The Hartree–Fock weight in divinylamine, from energy moments

Divinylamine, C₄H₇N, is the planar all-trans zigzag CH₂–CH–NH–CH–CH₂, numbered 1 to 5 in that order. Its chain bonds lie in the yz plane at ±30° to +y, with the even atoms towards +z, and all its angles are 120°. Its bonds, and their symmetric copies, are C1–C2 = 1.35, C2–N3 = 1.39, C–H = 1.09 and N–H = 1.01 Å. Ĥ is the Coulomb Hamiltonian of 6 π electrons (32 more are frozen) in 5 orbitals: π₁² π₂² π₃² of Hartree–Fock (RHF) in cc-pVDZ, and the 2 virtual π combinations closest to the STO-3G space. Its rounded integrals define a finite-basis problem, not the continuum one. Energies are in mEh, with totals counted from E(RHF) = −209.957 Eh. The Fock levels are π₁ −544 (58% on N3), π₂ −378 (26% each on C1 and C5), π₃ −279, π₄ 274 (26% each on C2 and C4) and π₅ 342 (27% each on C2 and C4). Percentages are uncertified weights of orbitals on atoms and, below, of vectors in excitations i → a of the RHF determinant (only the largest are listed).

ψ is the lowest of 28 ¹A₁ states (in C₂v), with energy E₀. Bound w = |⟨Φ|ψ⟩|², for the RHF determinant Φ, from its Lanczos coefficients a_k (diagonal) and b_k, which encode its energy moments, and a sharp floor under the second level. Bounds are rounded outwards. Widths are taken from the printed bounds; other table entries, intermediate steps and diagnostics use unrounded values.

As exceptions, (V/D)², the share of the variance and the share of the slack come from the printed numbers.

The second ¹A₁ level (36% π₃ → π₅), rounded down, is β = 331. A verified Cholesky factorization of Ĥ − β plus a rank-one term proves that only ψ lies below it (this step needs the whole matrix, and is not timed below). So w is Φ's whole weight below 331. These are the heaviest excitations in ψ, each with the norm V and mean energy D of its part of ĤΦ, and the first-order weight (V/D)² (all uncertified):
excitation | coupling V | energy D | (V/D)² | weight in ψ
π₂ π₃ → π₄ π₅ | 107 | 1070 | 0.010 | 0.023
π₂² → π₄² | 74 | 846 | 0.0077 | 0.0087
π₃² → π₄² | 57 | 692 | 0.0068 | 0.0078
π₁ π₂ → π₄ π₅ | 73 | 1216 | 0.0036 | 0.0061
π₃² → π₅² | 64 | 811 | 0.0062 | 0.0058

Their V² make up 79% of the variance, b₁² = 193.73². With a₁ = 0, Cantelli's inequality gives w ≥ 331²/(331² + 193.73²) ≈ 0.744. Next, a₂ = 798.66, so the Ritz values are 399.33 ∓ √(399.33² + 193.73²) = −44.51 and 843.17. As E₀ is below the first, averaging (Ĥ − 843.17)² in Φ gives w ≤ (193.73² + 843.17²)/887.68² ≈ 0.950 (Gauss). For the other side, the pivots of the Lanczos matrix minus β start from d₁ = −331, with d₂ = 798.66 − 331 + 193.73²/331 = 581.0. Closing the chain with a* = β + b₂²/d₂ = 331 + 302.79²/581.0 = 488.8 makes β an eigenvalue, with the levels −54.8, 331 and 1011.3 (Gauss–Radau) and the lowest eigenvector (1, −0.2829, 0.1576). No spectrum with these moments has less weight below β (Chebyshev–Markov–Stieltjes), so w ≥ 1/(1 + 0.2829² + 0.1576²) ≈ 0.905.

Repeating this for 6 steps (0.3 ms to find a_k and b_k), the lowest levels also enclose E₀ (Lehmann, Ritz). The last column uses the uncertified w = 0.93788:
k | a_k | b_k | d_k | a* | E₀ ≥ | E₀ ≤ | w ≥ | w ≤ | width/(1 − w)
1 | 0 | 194 | −331 | 218 | −113.4 | 0 | 0.744 | 1 | 4.1
2 | 799 | 303 | 581 | 489 | −54.9 | −44.5 | 0.905 | 0.950 | 0.72
3 | 1428 | 435 | 940 | 532 | −48.9 | −47.8 | 0.9341 | 0.9403 | 0.10
4 | 1391 | 641 | 858 | 809 | −48.40 | −48.19 | 0.9371 | 0.9387 | 0.026
5 | 1336 | 384 | 527 | 610 | −48.326 | −48.298 | 0.93777 | 0.93804 | 0.0043
6 | 1064 | 416 | 453 | 713 | −48.3175 | −48.3130 | 0.937862 | 0.937914 | 0.00084

At k = 3, 61% of the slack is in the lower bound, whose spectrum puts 0.015 at 331. The true second level has 3.1×10⁻⁵, and the heaviest excited levels have 0.022 at 641 (43% π₃² → π₄²), 0.011 at 726 (29% π₃² → π₅²) and 0.016 at 807 (36% π₂² → π₄²), uncertified. Lowering β to 141 or 28 would leave w ≥ 0.922 or 0.860. Knowing E₀ = −48.32 would give Eckart's w ≥ 331/379.32 ≈ 0.872, and Gordon's w ≤ 1/(1 + (48.32/193.73)²) ≈ 0.942, and then [0.9325, 0.9385] at k = 2, [0.93740, 0.93803] at k = 3 and [0.93778, 0.93791] at k = 4.

Varying C1–C2, with new orbitals each time:
C1–C2 | b₁ | a₂ | b₂ | β | w ≥ (Cantelli) | w at k = 2 | w later | heaviest excitation
1.20 Å | 191 | 935 | 282 | 437 | 0.839 | [0.942, 0.963] | [0.9557, 0.9582] at k = 3 | 1.4% π₂ π₃ → π₄ π₅
1.35 Å | 194 | 799 | 303 | 331 | 0.744 | [0.905, 0.950] | [0.9371, 0.9387] at k = 4 | 2.3% π₂ π₃ → π₄ π₅
1.50 Å | 197 | 702 | 323 | 231 | 0.579 | [0.839, 0.937] | [0.9111, 0.9156] at k = 4 | 3.3% π₂ π₃ → π₄ π₅
1.60 Å | 199 | 655 | 335 | 176 | 0.439 | [0.774, 0.928] | [0.8936, 0.8954] at k = 5 | 4.0% π₂ π₃ → π₄ π₅

So w falls at each step from 1.20 Å to 1.60 Å.